Relaxation rate of a facilitated spin chain with a softened constraint

In equilibrium the sites of an infinite chain independently hold 0 or 1, with probabilities 1/9 and 8/9. Site i is redrawn at rate 1 if all of {i − 1, i + 1} are 1, and at rate 1/100 otherwise. Bound the generator's gap Δ.

All bounds are rounded outwards (lower ones down, upper ones up). The percentage width comes from the printed bounds, as does the percentage after “at least”, which is rounded down.

Minus the generator is H = Σhᵢ, where hᵢ = g(1 − average over site i), and the rate g depends on the context, which is written with a dot for that site. Comparison with independent sites gives Δ ≥ 1/100.

On 2 free sites (in parentheses) between fixed ones, the nonzero blocks of H are
0(00,01,10,11)0: [[16,−8,−8,0], [−1,9,0,−8], [−1,0,9,−8], [0,−1,−1,2]]/900, eigenvalues 0, 1/100 (×2), 1/50
0(00,01,10,11)1 (and 1 more with this spectrum): [[16,−8,−8,0], [−1,9,0,−8], [−1,0,801,−800], [0,−1,−100,101]]/900, characteristic polynomial x(100x − 1)(10000x² − 10200x + 189), eigenvalues 0, 1/100, (51 − 6√67)/100, (51 + 6√67)/100
1(00,01,10,11)1: [[16,−8,−8,0], [−1,801,0,−800], [−1,0,801,−800], [0,−100,−100,200]]/900, characteristic polynomial x(100x − 89)(100x² − 113x + 2), eigenvalues 0, 0.0180, 89/100, 1.11

On 3 free sites, the slowest blocks of H are
0(000,001,010,011,100,101,110,111)0: [[24,−8,−8,0,−8,0,0,0], [−1,17,0,−8,0,−8,0,0], [−1,0,17,−8,0,0,−8,0], [0,−1,−1,10,0,0,0,−8], [−1,0,0,0,17,−8,−8,0], [0,−1,0,0,−1,802,0,−800], [0,0,−1,0,−1,0,10,−8], [0,0,0,−1,0,−100,−1,102]]/900, eigenvalues 0, 1/100 (×2), 0.0180, 1/50 (×2), 0.0298, …
0(000,001,010,011,100,101,110,111)1 (and 1 more with this spectrum): [[24,−8,−8,0,−8,0,0,0], [−1,17,0,−8,0,−8,0,0], [−1,0,809,−800,0,0,−8,0], [0,−1,−100,109,0,0,0,−8], [−1,0,0,0,17,−8,−8,0], [0,−1,0,0,−1,802,0,−800], [0,0,−1,0,−1,0,802,−800], [0,0,0,−1,0,−100,−100,201]]/900, eigenvalues 0, 1/100, 0.0175, 0.0195, 0.0287, …

A short certificate, checked exactly, is M = {h₁,h₂} + ΣᵢΣ_P aᵢ(P) g(P) Pᵢ ≥ 0, where h = Σg(P) P, with one projector P for each context:
context | g | a₁, a₂ | g − Σa
0·0 | 1/100 | −0.003, −0.003 | 0.016
0·1 | 1/100 | 0.001, −0.007 | 0.016
1·0 | 1/100 | −0.007, 0.001 | 0.016
1·1 | 1 | 0.5, 0.484 | 0.016
The anticommutators have total weight 1 at distance 1, as in H², and farther terms commute and have products ≥ 0. So the translates of M add up to at most H² − 0.016H, and Δ ≥ 0.016.

Upper bounds. A test function Σₓe^(ikx)uₓ gives Δ ≤ f/S, its Dirichlet form over its variance, per site. Below, [w] is 1 where the string w occurs and 0 elsewhere. For u = [00] at k = 0, f sums probability × rate × |change|² over one direction of each move that contributes: 0(1→0)0 8/729 × 1/900 × 4; 0(1→0)1 64/729 × 1/900 × 1; 1(1→0)0 64/729 × 1/900 × 1. S is the Fourier sum of the covariances at all distances, and both come from unrounded values. The best few distinct bounds from each length of string, with k the best multiple of π/2 or π/3 for each u:
u | mean | covariance at distance 0, 1, … | k | S | f | Δ ≤
[0] | 1/9 | 8/81 | 0 | 8/81 | 1426/18225 | 713/900
[00] | 1/81 | 80/6561, 8/6561 | 0 | 32/2187 | 8/32805 | 1/60
[11] | 64/81 | 1088/6561, 512/6561 | π | 64/6561 | 32/164025 | 1/50
[000] | 1/729 | 0.00137, 80/531441, 8/531441 | 0 | 0.00170 | 0.0000423 | 0.0249
[001] | 8/729 | 0.0109, −64/531441, −64/531441 | 0 | 0.01037 | 0.0001832 | 0.0177
[1001] | 64/6561 | 0.00966, −0.0000952, −0.0000952, 0.0000119 | 2π/3 | 0.00987 | 0.000195 | 0.0198
[10001] | 64/59049 | 0.00108, −1.17×10⁻⁶, −1.17×10⁻⁶, −1.17×10⁻⁶, … | π | 0.001085 | 0.00003131 | 0.0289
[001001] | 64/531441 | 0.000120, −1.45×10⁻⁸, −1.45×10⁻⁸, 1.31×10⁻⁶, … | 2π/3 | 0.000123 | 4.60×10⁻⁶ | 0.0374
Optimizing u on 2, 3, 7, 9 sites (2, 4, 64, 256 parameters, 0.7 s) gives Δ ≤ 0.016648, 0.0166308, 0.0166308, 0.0166308 at k = 0.

Lower bounds. Let εₘ be the least nonzero level of m consecutive terms with the worst fixed boundary. Terms more than 1 apart commute, so their products are ≥ 0, and ‖h‖ ≤ 1. Squaring the block and adding its translates, as Knabe did, then gives Δ ≥ (mεₘ − 1)/(m − 1), which no length below makes positive. More flexibly, a semidefinite program makes Σᵢⱼhᵢhⱼ/(m − |i − j|) − γΣhᵢ/m + Y⊗1 − 1⊗Y ≥ 0 on the block, where Y acts on the excited states of m − 1 terms, within each class of strings that they connect. Over all translates Y cancels and only distant products are missing, so H² ≥ γH and Δ ≥ γ.
m | largest matrix | εₘ ≥ | that boundary | unknowns in Y | γ | seconds
2 | 4 | 1/100 | 0…0 | 4 | 0.016580 | 0.03
3 | 8 | 1/100 | 0…0 | 24 | 0.0166306 | 0.03
4 | 16 | 1/100 | 0…0 | – | not run | <0.01
5 | 32 | 1/100 | 0…0 | – | not run | <0.01
6 | 64 | 1/100 | 0…0 | – | not run | 0.02
7 | 128 | 0.0099999 | 0…0 | – | not run | 0.04
8 | 256 | 0.0099999 | 0…0 | – | not run | 0.2

What mattered at m = 3. Each version of that inequality is limited by a worst block state (uncertified), whose products at distance 0, 1, … add up to about the best γ, in units of its energy. With Y = 0 it has 50, ≈0, 50% of its energy on successive terms (averaged over degenerate states), whereas Y forces equal shares.
version | % of its energy in the leading contexts | products by distance | γ
Y = 0 | 0·1: 44, 1·0: 44, 0·0: 11 (100% in all before rounding) | 0.0100, ≈0, ≈0 | 0.00999
no products beyond distance 1 | 0·1: 43, 1·0: 43, 0·0: 14, the rest: <1 | 0.0112, 0.0054 | 0.016581
full | 0·1: 41, 1·0: 41, 0·0: 18, the rest: <1 | 0.0111, 0.0055, ≈0 | 0.0166306

So 0.0166306 ≤ Δ ≤ 0.0166308, a width of 0.0012% of the upper bound. The level ε₈ ≤ 0.0100001, with 50, ≈0, ≈0, ≈0, ≈0, ≈0, ≈0, 50% of its energy on successive terms (averaged over its degenerate states), lies at least 39% below Δ: the ends put it inside the bulk gap.